Blume–Emery–Griffiths model on the star lattice, with J₁, J₂, K₁, h and D

The infinite star lattice has sites (0,−5), (−5,0), (5,0), (3,1), (1,3), (0,5), repeated with periods (4,4) and (−4,8), with metric R² = x² + xy + y². Each site has a spin S = 0 or ±1, and H = Σ J SᵢSⱼ + Σ K Sᵢ²Sⱼ² + Σ D Sᵢ² − Σ h Sᵢ, counting each pair once, with couplings labelled by symmetry class.

class | R² | example | pairs per site
1 | 3 | (5,0) to (3,1) | 1
2 | 4 | (3,1) to (1,3) | 1/2

Bound the ground-state energy per site, E₀, for (J₁, J₂, K₁, h, D) = (3, 1, 1, 9, 1), (3, −1, 2, 8, 1), (6, −5, 2, 5, 4) and (−4, 3, −2, 1, 3).

With spatial averages M = ⟨S⟩, Q = ⟨S²⟩, C = ⟨SᵢSⱼ⟩ and X = ⟨Sᵢ²Sⱼ²⟩, the energy per site is E = J₁C₁ + (1/2)J₂C₂ + K₁X₁ − hM + DQ. An inequality that holds in every state of a small cluster can be averaged over all the cluster's symmetry images. That makes it a linear constraint on these moments in any configuration, periodic or not. Below, a, b, c, … are the values on a cluster's sites, in order, and brackets give the classes of their pairs. Each step adds a constraint that the last optimum violates, and minimizes E again. The steps were picked from a wider search, with the final certificate known.

For (3, 1, 1, 9, 1), E = −9M + Q + 3C₁ + (1/2)C₂ + X₁. Term by term, E ≥ −25/2 at the moments (M, Q, C₁, C₂, X₁) = (1, 0, −1, −1, 0).
On the site a (3,1), the integer N = a has ⟨N⟩ = M and ⟨N²⟩ = Q, so N(N−1) ≥ 0 gives L₁ = −M + Q ≥ 0. It was −1 at the last optimum; now linear programming gives E ≥ −23/2 at (1, 1, −1, −1, 0).
On (5,0), (3,1) [in class 1], (a+b−1)(a+b−2) ≥ 0 gives L₂ = 1 − 3M + Q + C₁ ≥ 0. It was −2; now E ≥ −11/2 at (1, 1, 1, −1, 0).
On (3,1), (1,3) [in class 2], (a+b−1)(a+b−2) ≥ 0 gives L₃ = 1 − 3M + Q + C₂ ≥ 0. It was −2, but (1/3, 1, −1, −1, 0) still reaches −11/2.
On the sites of L₂, (a+b)(a+b−1) ≥ 0 gives L₄ = −M + Q + C₁ ≥ 0. It was −1/3; now E ≥ −21/4 at (1/2, 1, −1/2, −1/2, 0).
On the sites of L₂, −a² − b² + a²b² ≥ −1 in all 3² states, so L₅ = 1 − 2Q + X₁ ≥ 0. It was −1; now E ≥ −17/4 at (1/2, 1, −1/2, −1/2, 1).
On the sites of L₃, −a − b + ab ≥ −1 in all 3² states, so L₆ = 1 − 2M + C₂ ≥ 0. It was −1/2; now E ≥ −4 at (1/2, 1/2, 0, 0, 0).
On the equilateral triangle a (4,−1), b (5,0), c (3,1) [all pairs in class 1], (a+b+c−1)(a+b+c−2) ≥ 0 gives L₇ = 2 − 9M + 3Q + 6C₁ ≥ 0. It was −1; now E ≥ −23/6 at (2/3, 2/3, 1/3, 1/3, 1/3).
The certificate is E + 23/6 = (1/2)L₁ + 2L₂ + L₅ + (1/2)L₆ + (1/6)L₇, in which no term is negative. From above, a search of periodic cells suggests S = 0 where x + y ≡ 1 mod 4; otherwise S = +1 (6-site cell). Per cell SᵢSⱼ sums to 2 over 6 and 1 over 3 pairs, which matches the optimum, so E₀ = −23/6.
Relative to the ordering energy (a uniformly random configuration’s energy minus this one’s), 10/9 + 23/6 = 89/18, the gap went 175%, 155%, 34%, 34%, 29%, 8.4%, 3.4%, 0, and dropping one constraint reopens it to 13% (L₂), 18% (L₅) or 3.4% (L₇). Dropping just L₁ or L₆ costs nothing. For general couplings the multipliers are (J₂ + 6K₁ − h + 3D)/2 on L₁, h − J₁ − J₂ − 2K₁ − D on L₂, K₁ on L₅, J₂/2 on L₆ and (2J₁ + J₂ + 2K₁ − h + D)/6 on L₇. Varying h alone, the proof holds for 7 ≤ h ≤ 10. Above 10 the structure is beaten by S = +1 everywhere, with moments (1, 1, 1, 1, 1).

For (3, −1, 2, 8, 1), E = −8M + Q + 3C₁ − (1/2)C₂ + 2X₁. With L₁ to L₇, E ≥ −7/2 at (2/3, 2/3, 1/3, 1, 1/3).
On the sites of L₃, (a−b)(a−b−1) ≥ 0 gives L₈ = Q − C₂ ≥ 0. It was −1/3; now E ≥ −10/3 at (2/3, 2/3, 1/3, 2/3, 1/3).
The certificate is E + 10/3 = (11/4)L₁ + (1/2)L₂ + 2L₅ + (5/12)L₇ + (1/2)L₈. Take S = 0 where x + y ≡ 0 mod 2; otherwise S = +1 (6-site cell). Per cell SᵢSⱼ sums to 2 over 6 and 2 over 3 pairs, which matches the optimum, so E₀ = −10/3.
Relative to the ordering energy, 14/9 + 10/3 = 44/9, the gap went 3.4%, 0, and dropping one constraint reopens it to 6.3% (L₁), 3.4% (L₂), 28% (L₅), 8.5% (L₇) or 3.4% (L₈). As C₂ = 2/3 + (3/2)L₁ − L₂ + (1/6)L₇ − L₈, any configuration within ε of E₀ has 2/3 − 2ε ≤ C₂ ≤ 2/3 + (6/11)ε.

For (6, −5, 2, 5, 4), E = −5M + 4Q + 6C₁ − (5/2)C₂ + 2X₁. With L₁ to L₈, E ≥ −11/4 at (−1/2, 1/2, −1, 1/2, 0).
On the sites of L₂, ab + a²b² ≥ 0 in all 3² states, so L₉ = C₁ + X₁ ≥ 0. It was −1; now E ≥ −35/18 at (−1/9, 1, −1, 1, 1).
On the sites of L₇, (a+b+c)(a+b+c−1) ≥ 0 gives L₁₀ = −M + Q + 2C₁ ≥ 0. It was −8/9; now E ≥ −23/18 at (1/3, 5/9, −1/9, 5/9, 1/9).
On the sites of L₇, −a² − b² − c² + a²b² + a²c² + b²c² ≥ −1 in all 3³ states, so L₁₁ = 1 − 3Q + 3X₁ ≥ 0. It was −1/3; now E ≥ −7/6 at (1/3, 1/3, 0, 1/3, 0).
The certificate is E + 7/6 = (1/2)L₁ + (1/4)L₇ + (5/2)L₈ + (9/4)L₁₀ + (2/3)L₁₁. Take S = +1 where x + y ≡ 0 mod 2; otherwise S = 0 (6-site cell). Per cell SᵢSⱼ sums to 0 over 6 and 1 over 3 pairs, which matches the optimum, so E₀ = −7/6.
Relative to the ordering energy, 32/9 + 7/6 = 85/18, the gap went 34%, 16%, 2.4%, 0, and dropping one constraint reopens it to 5.3% (L₇), 35% (L₈), 16% (L₁₀) or 2.4% (L₁₁). Dropping just L₁ costs nothing. For general couplings the multipliers are (J₂ + 2K₁ + 2D − J₁)/2 on L₁, (2h − J₂ − 2K₁ − 2D)/12 on L₇, −J₂/2 on L₈, (2J₁ + J₂ + 2K₁ − 2h + 2D)/4 on L₁₀ and K₁/3 on L₁₁. Varying D alone, the proof holds for 7/2 ≤ D ≤ 11/2.

For (−4, 3, −2, 1, 3), E = −M + 3Q − 4C₁ + (3/2)C₂ − 2X₁. With L₁ to L₁₁, E ≥ −15/2 at (0, 0, 1, −1, 1).
On the sites of L₂, (b−a)(b−a−1) ≥ 0 gives L₁₂ = Q − C₁ ≥ 0. It was −1; now E ≥ −9/2 at (0, 1, 1, −1, 1).
The certificate is E + 9/2 = (1/2)L₆ + 3L₁₂ + (1 − C₁) + (1 + C₂) + 2(1 − X₁). Take S = −1 where x − y ≡ 1 mod 3; otherwise S = +1 (6-site cell). Per cell SᵢSⱼ sums to 6 over 6 and −3 over 3 pairs, which matches the optimum, so E₀ = −9/2.
Relative to the ordering energy, 10/9 + 9/2 = 101/18, the gap went 53%, 0, and dropping one constraint reopens it to 5.9% (L₆) or 53% (L₁₂). As Q = 1 + L₁₂ − (1 − C₁), and Q ≤ 1 always, any configuration within ε of E₀ has 1 − ε ≤ Q ≤ 1.

The searches whose results were kept took 0.2 s.